Completing the square for H₈⁷⁺ as a piece of the face-centred cubic lattice

Nuclei 1–8, each of charge 1, are fixed at (0,0,1), (0,1,0), (0,2,1), (1,0,0), (1,2,0), (2,0,1), (2,1,0) and (2,2,1), in units of 0.8/√2. An electron in ℝ³, at distances r₁, …, r₈ from them, has H = −½Δ − 1/r₁ − … − 1/r₈ in atomic units. We bound its ground energy E from below by an inequality that holds point by point.

Bounds are rounded outwards (lower ones down, upper ones up), and the proved floor on W also leaves a small margin. Gaps, and the percentages of them closed, come from the printed numbers.

For any real vector field F, ‖∇ψ + Fψ‖² ≥ 0 shows that E is at least the infimum of W = V + ½div F − ½|F|², V being H's potential. With unit vectors uᵢ pointing away from the nuclei, div uᵢ = 2/rᵢ. So F = u₁ + u₂ + u₃ + u₄ + u₅ + u₆ + u₇ + u₈ cancels V exactly, but reaches |F| = 8 far away and proves only E ≥ −32.

The point group C₄v makes the sites within {1,3,6,8} and {2,4,5,7} equivalent. The distances are
site | to 1 | to 2 | to 3 | to 4 | to 5 | to 6 | to 7 | to 8
1 | 0 | 0.8 | 1.13 | 0.8 | 1.39 | 1.13 | 1.39 | 1.6
2 | 0.8 | 0 | 0.8 | 0.8 | 0.8 | 1.39 | 1.13 | 1.39

Keep those cusps but let F = Σ fᵢuᵢ weaken with tᵢ = rᵢ/(rᵢ + 0.8). Then V + ½div F = Σ [(fᵢ − Zᵢ)/rᵢ + ½uᵢ·∇fᵢ], Zᵢ being the charges. Tuning the coefficients, and then searching among round ones nearby, gives
f₁ = 1 − 0.9t₁ − 3t₁² + 0.5t₁(t₂+t₄) + 1.1t₁(t₃+t₆) − 0.1t₁(t₅+t₇) − 0.5t₁t₈,
f₂ = 1 − 2.5t₂ − 3.2t₂² + 1.6t₂(t₁+t₃) + 1.8t₂(t₄+t₅) − 0.3t₂(t₆+t₈) − 0.1t₂t₇,
and the others by symmetry. Far away every t is 1, so Σ fᵢ = 4×(−0.4) + 4×1.4 = 4 and W = −8. At some nearer points, in floating point, with W from the two rounded columns before it:
point | all tᵢ | all fᵢ | V + ½div F | ½F² | W
centroid | 0.51 0.44 0.51 0.44 0.44 0.51 0.44 0.51 | 0.37 0.55 0.37 0.55 0.55 0.37 0.55 0.37 | −8.166 | 0.114 | −8.280
midway 1–2 | 0.33 0.33 0.53 0.46 0.57 0.60 0.60 0.64 | 0.77 0.75 0.28 0.43 0.38 0.13 0.48 0.20 | −6.969 | 1.017 | −7.986
midway 2–4 | 0.46 0.33 0.57 0.33 0.53 0.57 0.53 0.62 | 0.48 0.74 0.23 0.74 0.43 0.23 0.43 0.20 | −7.530 | 0.621 | −8.151
midway 1–3 | 0.41 0.41 0.41 0.55 0.55 0.61 0.61 0.61 | 0.61 0.61 0.61 0.38 0.38 0.19 0.50 0.19 | −6.568 | 1.544 | −8.112
midway 2–7 | 0.55 0.41 0.55 0.41 0.41 0.55 0.41 0.55 | 0.29 0.61 0.29 0.61 0.61 0.29 0.61 0.29 | −8.011 | 0.229 | −8.240
At a nucleus W stays finite, but can depend on the direction of approach: −6.84 ± 0.77 at 1 and −7.22 ± 0.55 at 2. The lowest value that a search finds is −8.279, at the distances 0.85, 0.63, 0.85, 0.63, 0.63, 0.85, 0.63, 0.85 from the nuclei. Points prove nothing between them, so interval arithmetic covers space, up to symmetry, with about 70000 boxes, and proves W ≥ −8.29 in all of them and beyond. Hence E ≥ −8.29.

W is concave in the coefficients, so tuning them is a convex problem. The proved floors below come from unrounded coefficients, tuned with a penalty on their size and a margin far away to spare boxes; the last column is the optimum without those, on sample points and uncertified. If ten million boxes give no proof, the penalty is raised, and the table counts only the last try. Gaps are measured from the top of −8.0404 ≤ E ≤ −8.0385, which 15 Sturmian shells give in 3.4 s.
terms in fᵢ | coefficients | E ≥ | gap/(−E) | boxes | time | optimum
tᵢ | 2 | −11.1 | 38% | 2000 | 0.4 s | −11.0
up to tᵢ² | 4 | −10.4 | 29% | 4000 | 0.5 s | −10.3
up to tᵢ⁴ | 8 | −8.88 | 10% | 30000 | 1.0 s | −8.83
up to tᵢ², tᵢtⱼ | 12 | −8.27 | 2.9% | 100000 | 3.5 s | −8.24
up to tᵢ³, tᵢtⱼ | 14 | −8.111 | 0.90% | 2000000 | 21 s | −8.109
up to tᵢ⁴, tᵢtⱼ, tᵢ²tⱼ, tᵢtⱼ² | 32 | −8.066 | 0.34% | 6000000 | 85 s | −8.059

From the optimum −10.3, two more powers of tᵢ close 65% of the gap, and the products tᵢtⱼ instead close 91%. In the second row, 62% of the optimum's Lagrange multipliers sit within 0.04 of {2,4,5,7}, where W swings over −8.52 ± 1.75 with the direction. With the products that swing is ± 0.52. Leaving out one product and its symmetric partners lowers the optimum −8.24 to −8.29 for t₁t₂ (0.8 apart) and −8.29 for t₂t₄ (0.8 apart), but widens the fourth row's optimal gap by under a fifth for t₁t₃ (1.13 apart), t₁t₅ (1.39 apart), t₁t₈ (1.6 apart) or t₂t₇ (1.13 apart).